Ground-state energy in the plane of jellium with the Coulomb repulsion 1/r

Identical classical particles lie in the plane at mean density 1, with the pair energy v(r) = 1/r. A uniform neutralizing background removes the k = 0 Fourier component. Bound e₀, the infimum of the energy per particle e over all periodic configurations, with any cell and any number of particles in it.

Bounds are rounded outwards (lower ones down, upper ones up). Gaps come from the printed bounds.

The potential is a mixture of Gaussians, v = ∫ exp(−τr²) dμ with dμ = τ^(−1/2) dτ/√π. Each is positive and has a positive transform, so it contributes at least the larger of 0 and [(π/τ) − 1]/2, before the background is subtracted. So split v at τ = π into the narrow part s = erfc(√π r)/r and the wide part w, with ŵ(k) = ∫₀^π (π/τ) exp(−π²k²/τ) dμ. Poisson summation gives
e = b + ½ Σ n s(r) + ½ Σ m ŵ(k),
where n is the mean number of partners at distance r, m ≥ 0 is the Bragg intensity at |k| > 0 (1 for each reciprocal vector of a lattice), and transforms use exp(−2πik·x). Both sums are nonnegative, as in Onsager's argument, so e₀ ≥ b = [−ŝ(0) − w(0)]/2 = (−2 − 2)/2 = −2.

Crystals, with both sums taken over all shells and their tails bounded:
crystal | first two r (n) | ½ Σ n s | first two k (m) | ½ Σ m ŵ | e, at most
triangular | 1.075 (6), 1.861 (6) | 0.019742 | 1.075 (6), 1.861 (6) | 0.019742 | −1.96051
square | 1 (4), 1.414 (4) | 0.024934 | 1 (4), 1.414 (4) | 0.024934 | −1.95013
honeycomb | 0.877 (3), 1.52 (6) | 0.047912 | 0.76 (1.5), 1.316 (6) | 0.058375 | −1.89371
kagome | 0.931 (4), 1.612 (4) | 0.042334 | 0.62 (0.67), 1.075 (0.67) | 0.071159 | −1.88650
Carried to more digits, the first has e ≤ −1.96051578931.

The sums can't both be small. For any radial Schwartz function g, Σ n g(r) − Σ m ĝ(k) = ĝ(0) − g(0), so g ≤ s and ĝ ≥ −ŵ give Cohn and Kumar's bound e₀ ≥ b + [ĝ(0) − g(0)]/2. One shell, the same in r and k, satisfies this identity for every cubic in x = πr² times e⁻ˣ if 2x² − 9x + 6 = 0 and n = m = eˣ/(2x − 1). The larger root is x = 3.686, so r = 1.0832 and n = 6.260. A cubic can thus gain at most (6.260/2)(0.006115 + 0.006115), which rounds up to 0.0383. With x = πr² and y = πk², the transform takes x, x², x³ times e⁻ˣ to 1 − y, 2 − 4y + y², 6 − 18y + 9y² − y³ times e⁻ʸ. So
g = (−0.0382 + 0.0374x + 0.0585x² − 0.013x³) e⁻ˣ has
ĝ = (0.0382 − 0.0374y − 0.0585y² + 0.013y³) e⁻ʸ.
Interval arithmetic proves both inequalities for this pair, which gains 0.0382: e₀ ≥ −1.9618.

Optimized polynomials, verified in the same way. Gaps are relative to the correlation energy, 1.961, by which the upper bound undercuts the 0 of uncorrelated particles. The shells (uncertified) are the first with a weight over 0.001 in the relaxed optimum, the cheapest n, m ≥ 0 that obey Poisson's formula to that degree. No configuration need have them.
degree | r (n) | k (m) | lower bound | gap | seconds
3 | 1.083 (6.26) | 1.083 (6.26) | −1.96173 | 0.062% | 0.07
7 | 1.075 (6.03), 1.92 (9.31) | 1.075 (6.03), 1.92 (9.31) | −1.960636 | 0.0061% | 0.08
11 | 1.075 (6.01), 1.884 (7.32) | 1.075 (6.01), 1.884 (7.32) | −1.9605519 | 0.0018% | 0.2
19 | 1.075 (6), 1.861 (6) | 1.075 (6), 1.861 (6) | −1.960515866 | 3.9×10⁻⁶% | 0.2
31 | 1.075 (6), 1.861 (6) | 1.075 (6), 1.861 (6) | −1.96051578950 | 9.7×10⁻⁹% | 0.4
So −1.96051578950 ≤ e₀ ≤ −1.96051578931.

With the g of degree 31, Σ n (s − g) is at most twice the gap of 1.9×10⁻¹⁰ in any configuration at least as good as the best crystal here. For r ≤ 0.85, s − g ≥ 0.018, so a particle averages at most 2.2×10⁻⁸ partners there, where an ideal gas has 2.3. For r ≤ 0.95, s − g ≥ 0.0036, so a particle averages at most 1.1×10⁻⁷ partners there, where an ideal gas has 2.8. For 1.25 ≤ r ≤ 1.55, s − g ≥ 0.00066, so a particle averages at most 5.8×10⁻⁷ partners there, where an ideal gas has 2.6.